Anticommutation bounds for the Ising–Dzyaloshinskii–Moriya model on a 13-site fragment of the honeycomb lattice

With Pauli matrices X, Y, Z on 13 sites, H is the sum of
−2ZᵢZⱼ + XᵢYⱼ − YᵢXⱼ on i–j = 1–2, 1–3, 3–4, 4–5, 4–7, 5–8, 6–7, 7–9, 8–10, 9–10, 9–11, 11–12, 12–13
Bound its lowest eigenvalue E₀.

Bounds, including those on the stars' eigenvalues, are rounded outwards (lower ones down, upper ones up). Percentages come from the printed bounds.

The 39 terms alone give E₀ ≥ −13×2 − 26×1 = −52. If strings P anticommute in pairs, (Σ cP)² = Σ c². Split H into such groups, and add up their minima:
  −2Z₁Z₂ − Y₁X₃ ≥ −√5
  X₁Y₂ − 2Z₁Z₃ ≥ −√5
  −Y₁X₂ + X₁Y₃ ≥ −√2
  −2Z₃Z₄ + X₄Y₅ − Y₄X₇ ≥ −√6
  X₃Y₄ − 2Z₄Z₅ + X₄Y₇ ≥ −√6
  −Y₃X₄ − Y₄X₅ − 2Z₄Z₇ ≥ −√6
  −2Z₅Z₈ − Y₈X₁₀ ≥ −√5
  X₅Y₈ + X₈Y₁₀ ≥ −√2
  −Y₅X₈ − 2Z₈Z₁₀ ≥ −√5
  −2Z₆Z₇ ≥ −2
  X₆Y₇ ≥ −1
  −Y₆X₇ ≥ −1
  −2Z₇Z₉ − Y₉X₁₀ + X₉Y₁₁ ≥ −√6
  X₇Y₉ + X₉Y₁₀ − 2Z₉Z₁₁ ≥ −√6
  −Y₇X₉ − 2Z₉Z₁₀ − Y₉X₁₁ ≥ −√6
  −2Z₁₁Z₁₂ + X₁₂Y₁₃ ≥ −√5
  X₁₁Y₁₂ − 2Z₁₂Z₁₃ ≥ −√5
  −Y₁₁X₁₂ − Y₁₂X₁₃ ≥ −√2
So E₀ ≥ −6×√5 − 3×√2 − 6×√6 − 2 − 2×1 ≥ −36.356.

Halving some terms between two groups does better:
  −Z₁Z₂ + X₁Y₃ ≥ −√2
  −Z₁Z₂ − Y₁X₃ ≥ −√2
  X₁Y₂ − Z₁Z₃ ≥ −√2
  −Y₁X₂ − Z₁Z₃ ≥ −√2
  −2Z₃Z₄ + X₄Y₅ − 0.5Y₄X₇ ≥ −√5.25
  X₃Y₄ − 2Z₄Z₅ + 0.5X₄Y₇ ≥ −√5.25
  −Y₃X₄ − Y₄X₅ − Z₄Z₇ ≥ −√3
  −Z₄Z₇ + X₆Y₇ + 0.5X₇Y₉ ≥ −1.5
  0.5X₄Y₇ − Y₆X₇ − Z₇Z₉ ≥ −1.5
  −0.5Y₄X₇ − 2Z₆Z₇ − 0.5Y₇X₉ ≥ −√4.5
  −Z₅Z₈ + X₈Y₁₀ ≥ −√2
  −Z₅Z₈ − Y₈X₁₀ ≥ −√2
  X₅Y₈ − Z₈Z₁₀ ≥ −√2
  −Y₅X₈ − Z₈Z₁₀ ≥ −√2
  −Z₇Z₉ + X₉Y₁₀ − Y₉X₁₁ ≥ −√3
  0.5X₇Y₉ − 2Z₉Z₁₀ + X₉Y₁₁ ≥ −√5.25
  −0.5Y₇X₉ − Y₉X₁₀ − 2Z₉Z₁₁ ≥ −√5.25
  −Z₁₁Z₁₂ + X₁₂Y₁₃ ≥ −√2
  −Z₁₁Z₁₂ − Y₁₂X₁₃ ≥ −√2
  X₁₁Y₁₂ − Z₁₂Z₁₃ ≥ −√2
  −Y₁₁X₁₂ − Z₁₂Z₁₃ ≥ −√2
So E₀ ≥ −12×√2 − 4×√5.25 − 2×√3 − 2×1.5 − √4.5 ≥ −34.722.

Or split H into stars, each with half of each of one site's bonds. Their lowest eigenvalues are at least −2.001 for {1,3,5,8,10,11,12}, −1.001 for {2,6,13} and −3.001 for {4,7,9}, so E₀ ≥ −26.013.

From above, take a stabilizer state with Z₁Z₂ = Z₁Z₃ = Z₃Z₄ = Z₄Z₅ = Z₄Z₇ = Z₅Z₈ = Z₆Z₇ = Z₇Z₉ = Z₈Z₁₀ = Z₉Z₁₁ = Z₁₁Z₁₂ = Z₁₂Z₁₃ = +1. Then Z₉Z₁₀ = Z₄Z₅·Z₄Z₇·Z₅Z₈·Z₇Z₉·Z₈Z₁₀ = +1. The other 26 terms average 0, as each anticommutes with one of these (X₁Y₂ with Z₁Z₃, Y₁X₂ with Z₁Z₃, X₁Y₃ with Z₁Z₂, Y₁X₃ with Z₁Z₂, X₃Y₄ with Z₁Z₃, Y₃X₄ with Z₁Z₃, X₄Y₅ with Z₃Z₄, Y₄X₅ with Z₃Z₄, …). So E₀ ≤ −13×2 = −26.

A Lanczos vector on 8192 states certifies E₀ ≤ −25.99999. Relative to that upper bound, the groups are 34% off, the stars 0.050% and the stabilizer state <0.001%. A moment bound minimizes ⟨H⟩ requiring only ⟨O†O⟩ ≥ 0, for O in the span of 1 and:
  the 39 single Paulis (234 moments after symmetry): no gain over −52
  the 39 terms, knowing only which anticommute (Lovász): E₀ ≥ −34.500, 33% off
  the terms, with their true products (645 moments, 0.1 s): E₀ ≥ −26.0001, <0.001% off
  + all strings on a site or bond (1536 moments, 0.9 s): E₀ ≥ −26.0001, <0.001% off

Uncertified means of each type of term:
term | Lovász | last relaxation | a ground state
ZZ | 0.762 | 1.000 | 1.000
XY | −0.566 | 0.000 | 0.000
YX | 0.566 | 0.000 | 0.000